The best order of 8 unequal ions on a ring

8 classical particles move on a circle of radius 1: 5 of kind A (charge q = 1), 2 of kind B (charge q = 4) and 1 of kind C (charge q = 9). A pair at chord distance r adds qq′/r. Find the order in the ground state, and enclose its energy E₀.

Bounds, including the cost of other orders, are rounded outwards (lower ones down, upper ones up), and the closest rival's energy down and its slack up. Percentages come from the printed bounds.

Clusters first. Each pair is best off diametrically opposite, which gives AA 10 × 0.5, AB 10 × 2, AC 5 × 4.5, BB 1 × 8, BC 2 × 18. So E₀ ≥ 91.5. The sum of a triple's three such pair energies has the minimum (certified as below) AAA 1.732 (×10), AAB 5.032 (×20), AAC 10.305 (×10), ABB 13.321 (×5), ABC 26.573 (×10), BBC 50.162 (×1). Each pair lies in 6 triples, and dividing the total by 6 gives E₀ ≥ 100.58. The 70 clusters of 4, divided by 15, give 107.93. The 56 clusters of 5, divided by 20, give 114.38.

In a fixed cyclic order a pair's angle θ stays between 0 and 2π, and with r = 2 sin(θ/2) its energy has a second derivative of at least (1/8)qq′. Under shifts δ with Σqδ = 0, the pairs' Taylor terms ½ × (1/8)qq′(δ − δ′)² add up to (11/8)Σqδ², as Σq = 22. So trial angles with net torques G (per radian) bound their whole order by E ≥ E_trial − Σ (2/11)G²/q. Take AABABAAC at 0, 27.5, 71.6, 116.1, 160.6, 204.7, 232.3, 296.1 degrees. For each later particle, a row gives the distance, the pair energy and the torque on that particle, each calculated from the angles.
A₁ | 0.475, 2.10362, 4.2984 | 1.17, 3.41905, 2.3703 | 1.697, 0.58927, 0.1838 | 1.971, 2.02901, 0.1734 | 1.954, 0.51184, −0.056 | 1.795, 0.55701, −0.1367 | 1.058, 8.50374, −6.8176
A₂ | 0.751, 5.32743, 6.5764 | 1.397, 0.71591, 0.3668 | 1.835, 2.18006, 0.4728 | 1.999, 0.50015, 0.0061 | 1.953, 0.51194, −0.0563 | 1.431, 6.28761, −3.0679
B₃ | 0.757, 5.28194, 6.4554 | 1.402, 11.41375, 5.8074 | 1.835, 2.18006, 0.4728 | 1.972, 2.02871, 0.1725 | 1.851, 19.4481, −3.9782
A₄ | 0.757, 5.28194, 6.4554 | 1.397, 0.71591, 0.3668 | 1.698, 0.58895, 0.1833 | 2, 4.5, 0
B₅ | 0.751, 5.32743, 6.5764 | 1.171, 3.41492, 2.3631 | 1.851, 19.4481, 3.9782
A₆ | 0.477, 2.09614, 4.267 | 1.431, 6.28761, 3.0679
A₇ | 1.057, 8.51566, 6.8405
particle | G | slack
A₁ | −0.0156 | 4.4×10⁻⁵
A₂ | 0.0005 | 4.5×10⁻⁸
B₃ | 0.0168 | 1.3×10⁻⁵
A₄ | 0.0005 | 4.5×10⁻⁸
B₅ | −0.0087 | 3.4×10⁻⁶
A₆ | 0.0312 | 0.00018
A₇ | −0.0476 | 0.00041
C₈ | 0.0229 | 1.1×10⁻⁵
The rows' pair energies sum to 17.71354 + 15.5231 + 40.35256 + 11.0868 + 28.19045 + 8.38375 + 8.51566. The minimum for AABABAAC is therefore in [129.7651, 129.7659].

trial for AABABAAC | lower | upper | gap/E₀
equal spacing | 82 | 134 | 40%
equilibrium rounded to 5° | 127.8 | 129.9 | 1.6%
equilibrium rounded to 1° | 129.714 | 129.770 | 0.043%
equilibrium rounded to 0.1° | 129.76517 | 129.76584 | 0.00052%
Measured from the final upper bound, the cluster bounds leave 29%, 22%, 17% and 12%.

The closest rival, AABAABAC, taken at 0, 27, 71, 114, 140, 183, 230, 296, has the torques −0.216, 0.207, 0.118, −0.025, −0.091, 0.03, −0.048, 0.025, so it can't go below its energy less its slack, 129.914 − 0.019 = 129.895. Certifying all 12 orders (up to rotation and reflection) at their equilibria, in interval arithmetic, took 0.03 s.
rank | order | spacings, each to the nearest degree | E, at least
1 | AABABAAC | 28, 44, 44, 44, 44, 28, 64, 64 | 129.76580
2 | AABAABAC | 27, 44, 43, 26, 43, 47, 66, 64 | 129.913
3 | AAABABAC | 26, 26, 43, 44, 45, 47, 66, 63 | 129.922
4 | AAABBAAC | 26, 26, 43, 66, 44, 28, 64, 63 | 129.980
5 | AAABACAB | 25, 25, 42, 47, 66, 66, 47, 42 | 130.142
6 | AAAABBAC | 26, 25, 25, 42, 66, 47, 66, 62 | 130.232
7 | AAABAABC | 26, 25, 43, 43, 26, 44, 91, 63 | 130.393
8 | AAABAACB | 25, 25, 42, 44, 27, 64, 91, 43 | 130.465
9 | AAAABABC | 26, 24, 25, 42, 44, 45, 91, 62 | 130.497
10 | AAAABACB | 24, 24, 24, 42, 47, 66, 90, 42 | 130.736
11 | AAAAABBC | 26, 24, 24, 24, 42, 67, 92, 62 | 130.88
12 | AAAAABCB | 24, 23, 23, 24, 42, 90, 90, 42 | 131.35
The first equilibrium's energy is at most 129.76581. So 129.76580 ≤ E₀ ≤ 129.76581, and the ground state is AABABAAC. Any inequivalent order costs at least 0.14 more, about 0.11% of E₀.